Sharing out the kinetic energy in H₆⁵⁺ as a hexagon

Nuclei 1–6, each of charge 1, are fixed in order around a regular hexagon of side 2 about the origin of the xy plane, with 1 on the x axis. An electron in ℝ³, at distances r₁, …, r₆ from them, has H = −½Δ − 1/r₁ − … − 1/r₆ in atomic units. How well do fragments of fewer than 6 nuclei bound its ground energy E from below?

Bounds are rounded outwards (lower ones down, upper ones up). Gaps, and the percentages of them closed, come from the printed bounds.

The point group D₆h makes all 6 sites equivalent. The distances are
site | to 1 | to 2 | to 3 | to 4 | to 5 | to 6
1 | 0 | 2 | 3.46 | 4 | 3.46 | 2

If H is an average of Hamiltonians with charges on fewer sites, E is at least the average of their ground energies, since H's ground state is a trial state for each of these fragments. If each fragment's weight is shared among its images under D₆h, it's enough to match the total charge 6 on {1–6}. Single atoms do best with charge 6 each, which gives E ≥ −18. For more sites, a search with linear programs picks weights, and charges in steps of 0.5. Pairs are certified in spheroidal coordinates, larger fragments by Birman–Schwinger.

With nearest-neighbour pairs:
−½Δ − 3/r₁ − 3/r₂ (sites 2 apart) ≥ −6.108, weight 1
Its images average to H, so E ≥ −6.108.

With all pairs:
−½Δ − 3/r₁ − 3/r₄ (sites 4 apart) ≥ −5.252, weight 1
Its images average to H, so E ≥ −5.252.

With triples:
−½Δ − 2/r₁ − 2/r₃ − 2/r₅ (sites 3.46, 3.46, 3.46 apart) ≥ −3.226, weight 1
Its images average to H, so E ≥ −3.226.

With quadruples:
−½Δ − 1.5/r₁ − 1.5/r₂ − 1.5/r₄ − 1.5/r₅ (sites 2, 4, 3.46, 3.46, 4, 2 apart) ≥ −2.931, weight 1
Its images average to H, so E ≥ −2.931.

With quintuples:
−½Δ − 1/r₁ − 1/r₂ − 0.5/r₃ − 1/r₄ − 1/r₅ (sites 2 or more apart) ≥ −1.961, weight 2/5
−½Δ − 1.5/r₁ − 1.5/r₂ − 1/r₃ − 1.5/r₄ − 1.5/r₅ ≥ −3.404, weight 3/5
The charges add up: (2/5)(4.5) + (3/5)(7) = 6 on {1–6}. So E ≥ −(2/5)(1.961) − (3/5)(3.404) ≥ −2.827.

All 6 nuclei together, with 20 Sturmian shells each, give −2.6540 ≤ E ≤ −2.6524 in 2.0 s. Gaps are measured from −2.6524.
fragments | site sets tried | lower | gap/(−E) | previous gap closed | added time
atoms | 1 | −18 | 579% | – | –
nearest-neighbour pairs | 1 | −6.108 | 130% | 77% | 70 ms
all pairs | 3 | −5.252 | 98% | 25% | 0.1 s
triples | 3 | −3.226 | 22% | 78% | 3.7 s
quadruples | 3 | −2.931 | 11% | 51% | 7.7 s
quintuples | 1 | −2.827 | 6.6% | 37% | 7.1 s

By weight, the chosen pairs are 4.00 apart, against 2.98 over all 15 pairs. Searching again without one pair and its equivalents takes −5.252 to −5.371 for {1,4}. The pair bound lets each fragment choose its own state, with these uncertified moments:
state | ⟨−½Δ⟩ | ⟨1/r⟩ at 1–6
{1,4}, charges 3, 3 | 4.49 | 1.62
all 6 | 0.51 | 0.527
On average they pay 4.49 of kinetic energy for 9.74 of attraction, where the real state pays 0.51 for 3.2.

The nuclei repel by at least 5.482, so the −5.252 from all pairs, unlike the atoms' bound, puts this geometry above −0.5, the energy of hydrogen and 5 distant bare nuclei.